A parabolic quantum dot with Rashba coupling in a magnetic field

An electron in the continuum plane has H = ½π² + ½r² + 0.25(σ_xπ_y − σ_yπ_x) − 0.1σ_z, with π = p + 0.75(−y, x) for a field B = 1.5, Pauli matrices σ and ħ = m = e = 1. Enclose E, the second level with J = L_z + σ_z/2 = −3/2.

Bounds, including intermediate ones, are rounded outwards (lower ones down, upper ones up). Relative gaps and percentages come from the printed numbers.

The Fock–Darwin frequencies are Ω = √(1 + 0.5625) = 1.25 and Ω ± B/2 = 2 and 0.5. With n₊ and n₋ circular quanta, L_z = n₊ − n₋ and the energy is 1.25 + 2n₊ + ½n₋ − 0.1σ_z. The coupling raises n₊ while turning ↑ to ↓, with the squared element (0.25·2)²(n₊ + 1)/1.25 = 0.2(n₊ + 1), and raises n₋ while turning ↓ to ↑, with 0.0125(n₋ + 1). The sector is a chain with energies aᵢ and bonds bᵢ from i to i + 1:
i | n₊, n₋, spin | aᵢ | bᵢ²
0 | 0, 1, ↓ | 1.85 | 0.025
1 | 0, 2, ↑ | 2.15 | 0.2
2 | 1, 2, ↓ | 4.35 | 0.0375
3 | 1, 3, ↑ | 4.65 | 0.4
4 | 2, 3, ↓ | 6.85 | 0.05
5 | 2, 4, ↑ | 7.15 | 0.6
6 | 3, 4, ↓ | 9.35 | 0.0625

Cutting the chain gives upper bounds. For lower bounds, Cauchy–Schwarz trades each bond b of the tail for shifts −w and −b²/w of its two sites. If the tail then stays above ε, there are at most as many levels below ε as negative pivots dᵢ = aᵢ − ε − bᵢ²/dᵢ₊₁.

Keep 3 sites, with w alternating between 0.016 and 0.086 from b₂ on. Site 3 becomes 4.65 − 0.086 − 0.0375/0.016 ≥ 2.22025, and site 4 becomes 6.85 − 0.016 − 0.4/0.086 ≥ 2.18283. Every two sites these rise by 1.7 and 0.17. At ε = 2.14378:
  d₂ = 2.20622 − 0.016 ≈ 2.19022
  d₁ = 0.00622 − 0.2/2.19022 ≈ −0.08509503
  d₀ = −0.29378 + 0.025/0.08509503 ≈ 0.0000092
With one negative pivot, E ≥ 2.14378. The plain cut at ε = 2.14428 has
  d₂ = 2.20572
  d₁ = 0.00572 − 0.2/2.20572 ≈ −0.08495334
  d₀ = −0.29428 + 0.025/0.08495334 ≈ −0.00000081
With two negative pivots, E ≤ 2.14428.

Keep 5 sites, with w alternating between 0.011 and 0.084 from b₄ on. Site 5 becomes 7.15 − 0.084 − 0.05/0.011 ≥ 2.520545454, and site 6 becomes 9.35 − 0.011 − 0.6/0.084 ≥ 2.196142857. Every two sites these rise by 1.4 and 0.12. At ε = 2.143797987:
  d₄ = 4.706202013 − 0.011 ≈ 4.695202
  d₃ = 2.506202013 − 0.4/4.695202 ≈ 2.42100866
  d₂ = 2.206202013 − 0.0375/2.42100866 ≈ 2.1907126012
  d₁ = 0.006202013 − 0.2/2.1907126012 ≈ −0.08509248172
  d₀ = −0.293797987 + 0.025/0.08509248172 ≈ 0.0000000019
With one negative pivot, E ≥ 2.143797987. The plain cut at ε = 2.143798028 has
  d₄ = 4.706201972
  d₃ = 2.506201972 − 0.4/4.70620197 ≈ 2.421207745
  d₂ = 2.206201972 − 0.0375/2.421207745 ≈ 2.1907138339
  d₁ = 0.006201972 − 0.2/2.1907138339 ≈ −0.08509247135
  d₀ = −0.293798028 + 0.025/0.08509247135 ≈ −0.0000000033
With two negative pivots, E ≤ 2.143798028.

In exact arithmetic, with gaps relative to the oscillator energy 1.25:
sites | first w | lower | upper | relative gap | seconds
2 | 0.092 | 2.143 | 2.218 | 0.060 | 0.04
3 | 0.016 | 2.14378 | 2.14428 | 4.0e-4 | 0.04
4 | 0.086 | 2.143797 | 2.143815 | 1.4e-5 | 0.03
5 | 0.011 | 2.143797987 | 2.143798028 | 3.3e-8 | 0.04

The eigenstate's weights on sites 0 to 4 are about 0.2175, 0.7509, 0.0313, 2.0e-4 and 3.6e-6 (uncertified). They give ⟨σ_z⟩ ≈ 0.502. Second-order perturbation theory from site 1 gives 2.15 + 0.025/0.3 − 0.2/2.2 ≈ 2.14242, which is below the best lower bound by 0.11% of 1.25.

The lowest level at six values of J:
J | without the coupling | lower | upper
3/2 | 3.15 | 2.98081 | 2.98082
1/2 | 1.15 | 1.06238 | 1.06239
−1/2 | 1.35 | 1.30333 | 1.30334
−3/2 | 1.85 | 1.76784 | 1.76785
−5/2 | 2.35 | 2.23802 | 2.23803
−7/2 | 2.85 | 2.71178 | 2.71179
Of these, J = 1/2 is the lowest. Any other J has n₊ ≥ 2 or n₋ ≥ 4, so its quanta carry at least 2. Completing squares with a share 0.2 of that energy absorbs the coupling, and leaves at least 1.25 + 0.8·2 + min(−0.1 − 0.1/0.2, 0.1 − 0.025/0.2) ≥ 2.250, so J = 1/2 is the ground state.